Weighted clusters for the spin-1 bilinear-biquadratic model on a 1/2-depleted body-centred cubic lattice, J = (−0.8, −1, −0.6), b = 4

Spins 1 sit on an infinite body-centred cubic lattice with 1/2 of its sites removed. Its 3D cell has four sites (A1, A2, B1, B2), and A2(0,−1,0) is A2 shifted by (0,−1,0) cells. Each cell's six bonds form three symmetry classes:
class 1, J₁ = −0.8: A1–A2, A1–A2(0,−1,0), A1–A2(−1,−1,0) (making sheets)
class 2, J₂ = −1: A1–B1, A2–B2(0,0,−1) (making dimers)
class 3, J₃ = −0.6: B1–B2 (making dimers)
H = Σ J [Sᵢ·Sⱼ + b (Sᵢ·Sⱼ)²] counts each bond once, with b = 4 and ħ = 1. Bound the ground-state energy per site, e.

Bounds are rounded outwards (lower ones down, upper ones up), and a tiny safety margin can shift even round values. Gaps and percentages come from the printed numbers.

Let c₁, c₂, c₃ be the means of ⟨S·S⟩ over each class and q₁, q₂, q₃ those of ⟨(S·S)²⟩ over each class. Then e = −0.6 c₁ − 0.5 c₂ − 0.15 c₃ − 2.4 q₁ − 2q₂ − 0.6 q₃. One bond has S·S = −2, −1, 1 at total spin 0, 1, 2, with levels −11.2, −2.4, −4 in class 1; −14, −3, −5 in class 2; −8.4, −1.8, −3 in class 3. Term by term, e ≥ −(3/4) × 11.2 − (1/2) × 14 − (1/4) × 8.4 = −17.5000.

Any state bounds e from above. These repeat a unit along the given cell vectors, perhaps with commuting or disjoint gates on top, so that interval arithmetic can evaluate them on the infinite lattice.
optimized unit | repeated by | e ≤
four unentangled spins | (1,0,0) (0,1,0) (0,0,1) | −10 + 10⁻⁶
two 10-site clusters | (1,2,0) (1,0,1) (1,−1,−1) | −11.1858
two 10-site clusters joined by four 3-site and four 2-site gates | (3,2,0) (1,−1,0) (0,1,1) | −11.3580

For Anderson's cluster bound, spread one cell's total couplings, −2.4 for c₁, −2 for c₂, −0.6 for c₃, −9.6 for q₁, −8 for q₂ and −2.4 for q₃, over the matching terms in a cluster, to make an operator W. Averaged over its symmetry copies, ⟨W⟩ = 4e in the ground state, so e ≥ λ/4 for its lowest eigenvalue λ. The weights can be tuned, and other terms added with weights that cancel over equivalent places, since neither changes that average. These are five of 14 clusters tried with tuned weights, each the best trade-off of bound and simplicity in its size range, except IV, picked as a weaker contrast:
I, a class-2 bond with three of its four neighbours: A1, B1, B2, A2(0,−1,0), A2(−1,−1,0)
II, A1 with its four neighbours and one further site: A1, B1, B2, A2, A2(0,−1,0), A2(−1,−1,0)
III, A1 with its four neighbours and two further sites: A1, B1, B2, A2(0,0,1), A2, A2(0,−1,0), A2(−1,−1,0)
IV, a class-1 bond with two of its six neighbours and four further sites: A1, A2, B1, B2(0,0,−1), B2, B1(0,0,−1), A1(0,0,−1), A2(0,0,1)
V, A1 with its four neighbours and five further sites: A1, B1, B2, A2(0,0,1), A2, A2(0,−1,0), A2(−1,−1,0), B2(0,0,−1), B2(0,−1,−1), B2(−1,−1,−1)

The table has certified lower bounds on e, with the number of free weights in brackets. The gap is from a row's best bound to the best trial state's energy, relative to 4.6913, that state's depth below the infinite-temperature energy −20/3.
cluster | sites | bonds by class | equal weights | tuned weights | added pair terms | added four-site terms | gap | seconds
I | 5 | 2+1+1 | −12.4130 | none free | none free | none free | 22% | <0.1
II | 6 | 3+1+1 | −12.1771 | none free | none free | none free | 17% | <0.1
III | 7 | 3+2+1 | −12.4396 | −12.0116 (2) | −12.0094 (4) | none free | 14% | 0.3
IV | 8 | 1+4+2 | −14.3307 | −13.4343 (2) | −13.4343 (4) | none free | 44% | 0.7
V | 10 | 3+5+1 | −12.4437 | −11.8501 (4) | −11.8269 (8) | not run | 10% | 29
On V, tuned weights close 55% of the gap from −12.4437 and added pair terms 2.1%. The 7 sites of III beat the 8 of IV by 1.4249.

Number the sites of V from 1 to 10. Each row's terms share its weight evenly.
for | terms | equal weight | mean in a ground state of that W | tuned weight
c₁ | 1–5, 1–6, 1–7 | −2.4 | −0.703 | −2.4
c₂ | 1–2 | −0.4 | −0.386 | −2.7
c₂ | 3–4 | −0.4 | −0.955 | −0.6
c₂ | 5–8, 6–9, 7–10 | −1.2 | −1.381 | 1.3
c₃ | 2–3 | −0.6 | −1.317 | −0.6
q₁ | 1–5, 1–6, 1–7 | −9.6 | 2.434 | −9.6
q₂ | 1–2 | −1.6 | 2.021 | −6.9
q₂ | 3–4 | −1.6 | 2.740 | −1.2
q₂ | 5–8, 6–9, 7–10 | −4.8 | 3.290 | 0.1
q₃ | 2–3 | −2.4 | 3.194 | −2.4
Equal weights let q₂ be 2.021 on 1–2 but 3.290 on the equivalent 5–8. Tuning gives these two terms the weights −6.9 and 0.033, and both means become 2.908 in a mixture of the tuned W's lowest states. For total Sᶻ = 0, 1, 2, 3, 4, W's lowest levels are −47.4166, −47.4166, −47.4166, −47.1585, −46.7696, and no other sector goes below the least of them. With these rounded weights, interval Cholesky factorization proves W ≥ −47.4166, so e ≥ −11.8542. The table's −11.8501 comes from a separate certificate, with the weights tuned to seven decimals.

That optimum still tells apart operators that the lattice makes equivalent. Added terms equalize the set below, the best of up to four tried, using one of the four further free weights.
added terms | mean beforehand | weight
(S·S)² on 1–8, 1–9, 1–10 | 1.693 | −0.9
(S·S)² on 2–5, 2–6, 2–7 | 1.863 | 0.9
The ten earlier weights are now −2.4, −2.9, −0.5, 1.4, −0.6, −9.6, −7.3, −1.2, 0.5, −2.4. With this rounding, W ≥ −47.3116, so e ≥ −11.8279, a gain of 0.0263. The table's −11.8269 comes from a separate certificate, with all eight free weights tuned to seven decimals.

The best lower bound is the table's entry for V with added pair terms, whose certificate isn't printed. So −11.8269 ≤ e ≤ −11.3580, which is 1.3580 to 1.8269 below the unentangled state's −10. Diagonalizing 12 sites with periods (2,1,0) (1,−1,0) (0,1,1) gives an uncertified −11.8098.
uncertified mean | optimum of cluster V | best trial state | difference × coefficient in e
c₁ | −0.4642 | −0.2879 | −0.1058
c₂ | −1.1021 | −1.1266 | 0.0123
c₃ | −0.7451 | −0.4985 | −0.0370
q₁ | 2.2068 | 1.9782 | 0.5486
q₂ | 2.9806 | 3.0460 | −0.1308
q₃ | 2.5175 | 2.2154 | 0.1813
The last column adds up to 0.4686, which differs from cluster V's gap of 0.4689 owing to rounding.

Retuning cluster III, without added terms, at other values of b gives these bounds, beside some of its uncertified means:
b | e ≥ | q₁ | q₂ | q₃
1 | −2.5001 | 1.74 | 1.74 | 1.74
2 | −5.5913 | 2.28 | 2.92 | 2.34
3 | −8.7916 | 2.23 | 3.06 | 2.34
5 | −15.2386 | 2.19 | 3.13 | 2.33
6 | −18.4689 | 2.18 | 3.15 | 2.33
8 | −24.9343 | 2.17 | 3.17 | 2.32
Used as a trial state at another b, the original ground state has energy e + (−0.6 q₁ − 0.5 q₂ − 0.15 q₃)(b − 4), which can't be below that row's bound. Since e ≤ −11.3580, b = 8 gives 0.6 q₁ + 0.5 q₂ + 0.15 q₃ ≤ (−24.9343 + 11.3580)/(−4) ≤ 3.395 and b = 1 gives 0.6 q₁ + 0.5 q₂ + 0.15 q₃ ≥ (−2.5001 + 11.3580)/3 ≥ 2.952.